Three-photon Rabi model with a Kerr term: can a converged truncation be trusted?

A doublet (σz = ±1, σ₊ = σ₋† = |↑⟩⟨↓|) couples to an untruncated oscillator a. In units of a's quantum,
H = a†a + 1.5σz + 0.00135a†²a² + 0.03(a³ + a†³)(σ₊ + σ₋).
Among the states that H connects to |0,↓⟩ (no quanta), the lowest level seems to settle when a few are kept. Is that plateau the sector's ground energy?

Bounds are rounded outwards (lower ones down, upper ones up). Gaps and percentages come from the printed numbers, and the percentage for the plateau is rounded up.

a³σ₊ annihilates |0,↓⟩, and a†³σ₊ and a†³σ₋ alternately generate |0,↓⟩, |3,↑⟩, |6,↓⟩, |9,↑⟩, |12,↓⟩, …. In this chain d(n) = ⟨n|H|n⟩ and β(n) = ⟨n−1|H|n⟩², counting sites from 0.
|6j,↓⟩: d(2j) = 6j − 1.5 + 0.00135(6j)(6j−1) = 0.0486j² + 5.9919j − 1.5, β(2j) = 0.0009(6j)(6j−1)(6j−2).
|6j+3,↑⟩: d(2j+1) = (6j+3) + 1.5 + 0.00135(6j+3)(6j+2) = 0.0486j² + 6.0405j + 4.5081, β(2j+1) = 0.0009(6j+3)(6j+2)(6j+1).
Thus d = −1.5, 4.5081, 4.5405, 10.5972, 10.6782, 16.7835, 16.9131, 23.067, … and β = 0, 0.0054, 0.108, 0.4536, 1.188, 2.457, 4.4064, 7.182, ….

Cut after sites 1, 2, 3, 4, 6 and 8, the chain gives the upper bounds −1.50089865, −1.50090133, −1.50090135, −1.50090135, −1.50090135 and −1.50090135.

Further along, a flat wave of alternating sign has about this energy:
n | (d(n) + d(n+1))/2 | β(n+1) | β(n+2) | mean d minus both √β
2 | 7.56885 | 0.4536 | 1.188 | 5.81
4 | 13.73085 | 2.457 | 4.4064 | 10.1
10 | 32.80005 | 29.4624 | 38.556 | 21.2
20 | 66.52605 | 214.4394 | 247.104 | 36.2
40 | 141.26805 | 1634.1534 | 1757.7 | 58.9
100 | 423.81405 | 24788.9754 | 25535.088 | 107
200 | 1089.12405 | 196349.9454 | 199300.068 | 200
400 | 3148.74405 | 1562987.8854 | 1574720.028 | 644

For any weight q > 0, a link can lower the energy by at most qψ(n)² + (β/q)ψ(n−1)², by a completed square. So H ≥ diag R, with R(n) = d(n) − q(n) − β(n+1)/q(n+1) and q(0) = 0. The weights q(2j) = 0.00125(6j)(6j−1) and q(2j+1) = 0.00125(6j+3)(6j+2) give
R(2j) = 0.0486j² + 5.9919j − 1.5 − 0.00125(6j)(6j−1) − 0.72(6j+1) = 0.0036j² + 1.6794j − 2.22,
R(2j+1) = 0.0486j² + 6.0405j + 4.5081 − 0.00125(6j+3)(6j+2) − 0.72(6j+4) = 0.0036j² + 1.683j + 1.6206.
So the lowest energy is E ≥ R(0) = −2.22.

Now keep up to 5 sites exact. Beyond site 4, R(n) ≥ R(6) = 2.8506 ≥ x = −1.50092, so there the pivots of H − x, eliminated inwards by p(n) = d(n) − x − β(n+1)/p(n+1), are at least q(n). From q(5) = 0.2625, rounding down:
p(4): 12.17912 − 2.457/0.2625 → 2.81912
p(3): 12.09812 − 1.188/2.81912 → 11.67671
p(2): 6.04142 − 0.4536/11.67671 → 6.00257
p(1): 6.00902 − 0.108/6.00257 → 5.99102
p(0): 0.00092 − 0.0054/5.99102 → 0.00001
All are positive, so E ≥ −1.50092. Each row below is a separate certificate, whose pivots keep more digits than the worked ones. With S = d(0) − E ≈ 9.01e-4:
last site kept | lower (pivots) | upper (chain cut there) | gap/S | time
1 | −1.50173 | −1.50089 | 0.93 | 6 ms
2 | −1.500916 | −1.500901 | 0.017 | 6 ms
3 | −1.500901376 | −1.500901350 | 2.9e-5 | 5 ms
4 | −1.5009013507 | −1.5009013501 | 6.7e-7 | 6 ms

So the plateau is the lowest level, to within 0.00008% of S. The last trial state peaks on site 0, |0,↓⟩, with ⟨a†a⟩ ≈ 4.54e-4 and ⟨σz⟩ ≈ −1.000 (uncertified). The first bound is short by 79811% of S.